Is the CCSD density matrix that of any state? H₂AlNH₂ with Al–N at 2.2 Å, (8e, 8o)

The model geometry is C2v, with these bond lengths in Å: Al–N 1.80; N–H1, N–H2 1.01; Al–H3, Al–H4 1.59. Angles: H1–N–Al 125°, H3–Al–N 121°. Dihedral: H1–N–Al–H3 −90°. From there Al–N is set to 2.2 Å, the pieces moving rigidly. H is the Coulomb Hamiltonian of 8 electrons in the 8 natural orbitals of a ¹A₁ CASSCF/cc-pVDZ solution, with 8 inner orbitals (5 a₁, 2 b₁, 1 b₂) kept full. This finite model is defined by its integrals in double precision, and its lower bounds say nothing about the continuum.

Orbitals (C2v labels; main atomic weights; outer means beyond the valence shells):
1 (a₁): σ(Al–H); H3/H4 1s 49%, Al 3s 43%
2 (b₂): σ(Al–H); H3/H4 1s 59%, Al 3p 38%
3 (b₂): N 2p
4 (a₁): σ(Al–N); N 2p 51%, N 2s 21%
5 (a₁): σ*(Al–N); Al 3s 33%, Al 3p 22%, N 2p 17%, non-valence 13%
6 (b₂): partly outer N p
7 (a₁): σ*(Al–H); H3/H4 1s 38%, Al 3p 36%
8 (b₁): Al 3p

The determinant Φ with occupations |22220000⟩ lies at −298.6566 hartree. E is H's lowest singlet eigenvalue, in millihartree (mEh) from there, and −E will be called the correlation energy. Which positivity conditions do the CCSD moments break, and does that take the CCSD energy below E?

Energy bounds are rounded outwards (lower ones down, upper ones up), and the Hartree–Fock, MP2, CCSD and CCSD(T) energies towards E. The bounds' gaps, and the percentages that follow, come from the printed numbers.

⟨H⟩ is linear in the one- and two-electron density matrices (the moments), so its minimum under conditions that every state obeys is a lower bound, here certified in interval arithmetic. The minimizing moments are called the optimum. With annihilators a, occupations n = a†a and their total N, ⟨B†B⟩ ≥ 0 for any linear combination B of monomials aa (D), a†a† (Q) or a†a (G). For aaa (T1) or a†aa (T2), the three-electron terms cancel in ⟨B†B + BB†⟩ ≥ 0. The moments are spin-invariant, and obey the sum rules ⟨X(N − 8)⟩ = ⟨XS_z⟩ = 0 for X = 1 or a†a.

Full CI (508 ¹A₁ functions) gives a state Ψ with the leading weights |22220000⟩ 0.960, |22111100⟩ 0.0097, |22202000⟩ 0.0094, |22020200⟩ 0.0055, |20220020⟩ 0.0026, |02220002⟩ 0.0024. Ψ proves E ≤ −62.208 and is numerically exact, so a lower bound's gap to that is its own slack. MP2, CCSD (iterated from the CISD amplitudes) and CCSD(T) are floating-point values for the same H, on the restricted Hartree–Fock solution that Φ relaxes to. Its HOMO–LUMO gap is 0.62 hartree. In mEh from Φ, it lies at −0.287, MP2 at −48.940, CCSD at −61.849 and CCSD(T) at −62.033.

The CCSD moments are symmetrized matrix elements between its left (Λ) and right states. They obey the sum rules and give its energy, but since the two states differ, squares need not be positive. Like the optima, they are uncertified. In this selection, n with no arrow counts both spins, and S is an orbital's spin.
rounded mean of | Ψ | CCSD | DQG+T1+T2 | DQG
n₁ | 1.990 | 1.990 | 1.990 | 1.984
n₂ | 1.987 | 1.987 | 1.987 | 1.980
n₃ | 1.976 | 1.976 | 1.975 | 1.973
n₄ | 1.967 | 1.967 | 1.967 | 1.965
n₅ | 0.036 | 0.035 | 0.036 | 0.041
n₆ | 0.024 | 0.023 | 0.024 | 0.026
n₇ | 0.015 | 0.014 | 0.015 | 0.018
n₈ | 0.006 | 0.005 | 0.006 | 0.014
a†₅↑a†₅↓a₄↓a₄↑ | −0.097 | −0.097 | −0.097 | −0.100
a†₆↑a†₆↓a₃↓a₃↑ | −0.075 | −0.075 | −0.076 | −0.079
a†₇↑a†₇↓a₂↓a₂↑ | −0.052 | −0.052 | −0.052 | −0.052
S₃·S₆ | −0.006 | −0.006 | −0.006 | −0.006
S₄·S₅ | −0.006 | −0.006 | −0.006 | −0.006

An eigenvalue is the least value of a condition's mean square over B with coefficients of norm 1. For the CCSD moments:
condition | eigenvalue | its operator B
D | −0.00004 | 0.92 a₆↓a₆↑ − 0.35 a₅↓a₅↑ − 0.12 a₇↓a₅↑ + 0.12 a₇↑a₅↓ + …
Q | −0.00005 | 0.69 a†₃↑a†₄↓ − 0.69 a†₃↓a†₄↑ + 0.14 a†₂↑a†₄↓ − 0.14 a†₂↓a†₄↑ + …
G | −0.00004 | 0.54 a†₄↑a₆↑ − 0.54 a†₄↓a₆↓ + 0.40 a†₃↑a₅↑ − 0.40 a†₃↓a₅↓ + 0.18 a†₃↑a₇↑ + …
T1 | above −10⁻⁵ | –
T2 | −0.00005 | 0.36 n₅↓a₅↑ + 0.35 a†₃↑a₆↑a₄↑ + 0.30 n₇↓a₅↑ + 0.22 n₆↓a₅↑ + 0.22 a†₃↓a₆↓a₄↑ + …

CCSD violates D, for example on orbitals 2 [σ(Al–H)], 3 [N 2p], 4 [σ(Al–N)], 5 [σ*(Al–N)] and 6 [partly outer N p]. Take B₁ = a₄↑a₂↑, B₂ = a₄↑a₃↑ and B₃ = a₆↑a₅↑.
rounded mean of | Ψ | CCSD
B₁†B₁ = n₂↑n₄↑ | 0.977004 | 0.977308
B₂†B₂ = n₃↑n₄↑ | 0.972943 | 0.973136
B₃†B₃ = n₅↑n₆↑ | 0.001570 | 0.001266
B₁†B₂ = n₄↑a†₂↑a₃↑ | 0.000218 | 0.000125
B₁†B₃ = a†₂↑a†₄↑a₆↑a₅↑ | 0.005745 | 0.005718
B₂†B₃ = a†₃↑a†₄↑a₆↑a₅↑ | 0.035401 | 0.034794
For B = B₁ + 5B₂ − 135B₃, the last column gives ⟨B†B⟩ = 0.977308 + 25×0.973136 + 18225×0.001266 + 10×0.000125 − 270×0.005718 − 1350×0.034794 = −0.135952, against 4.573509 in Ψ.

CCSD violates Q, for example on orbitals 3 [N 2p], 4 [σ(Al–N)], 5 [σ*(Al–N)], 6 [partly outer N p] and 7 [σ*(Al–H)]. Take B₁ = a†₆↑a†₇↑, B₂ = a†₅↑a†₆↑ and B₃ = a†₃↑a†₄↑.
rounded mean of | Ψ | CCSD
B₁†B₁ = (1−n₆↑)(1−n₇↑) = 1 − n₆↑ − n₇↑ + n₆↑n₇↑ | 0.980862 | 0.981138
B₂†B₂ = (1−n₅↑)(1−n₆↑) = 1 − n₅↑ − n₆↑ + n₅↑n₆↑ | 0.971565 | 0.971806
B₃†B₃ = (1−n₃↑)(1−n₄↑) = 1 − n₃↑ − n₄↑ + n₃↑n₄↑ | 0.001604 | 0.001318
B₁†B₂ = (1 − n₆↑)a†₅↑a₇↑ | −0.000341 | −0.000218
B₁†B₃ = a₇↑a₆↑a†₃↑a†₄↑ = a†₃↑a†₄↑a₇↑a₆↑ | −0.009171 | −0.009278
B₂†B₃ = a₆↑a₅↑a†₃↑a†₄↑ = a†₃↑a†₄↑a₆↑a₅↑ | 0.035401 | 0.034794
For B = B₁ − 3B₂ + 84B₃, the last column gives ⟨B†B⟩ = 0.981138 + 9×0.971806 + 7056×0.001318 + 6×0.000218 − 168×0.009278 − 504×0.034794 = −0.066372, against 1.661985 in Ψ.

The lower bounds L are:
conditions | L | gap over −E | seconds
DQ | −585.166 | 841% | 0.08
DQG | −68.543 | 10% | 0.1
DQG+T1 | −64.087 | 3.0% | 0.3
DQG+T1+T2 | −62.392 | 0.30% | 1.8
Each comes with an identity ⟨H⟩ − L = a sum of squares, which holds for any moments that obey the sum rules. Split by condition, the certificates found give, in mEh:
certificate | moments | D | Q | G | T1 | T2 | rounding | ⟨H⟩ − L
DQ | Ψ | 113.236 | 409.722 | – | – | – | 0.000 | 522.958
DQ | CCSD | 112.660 | 410.658 | – | – | – | −0.001 | 523.317
DQG | Ψ | 0.833 | 1.642 | 3.859 | – | – | 0.001 | 6.335
DQG | CCSD | 0.894 | 1.675 | 4.126 | – | – | −0.001 | 6.694
DQG+T1 | Ψ | 0.046 | 0.069 | 0.911 | 0.852 | – | 0.001 | 1.879
DQG+T1 | CCSD | 0.032 | 0.088 | 1.216 | 0.903 | – | −0.001 | 2.238
DQG+T1+T2 | Ψ | 0.001 | 0.004 | 0.101 | 0.001 | 0.077 | 0.000 | 0.184
DQG+T1+T2 | CCSD | 0.005 | 0.021 | 0.228 | 0.001 | 0.289 | −0.001 | 0.543

CCSD is at least 0.359 mEh above E (about 0.58% of −E), although no state has its moments. CCSD(T) is at least 0.175 mEh above E (about 0.28% of −E). MP2 is at least 13.268 mEh above E (about 21% of −E).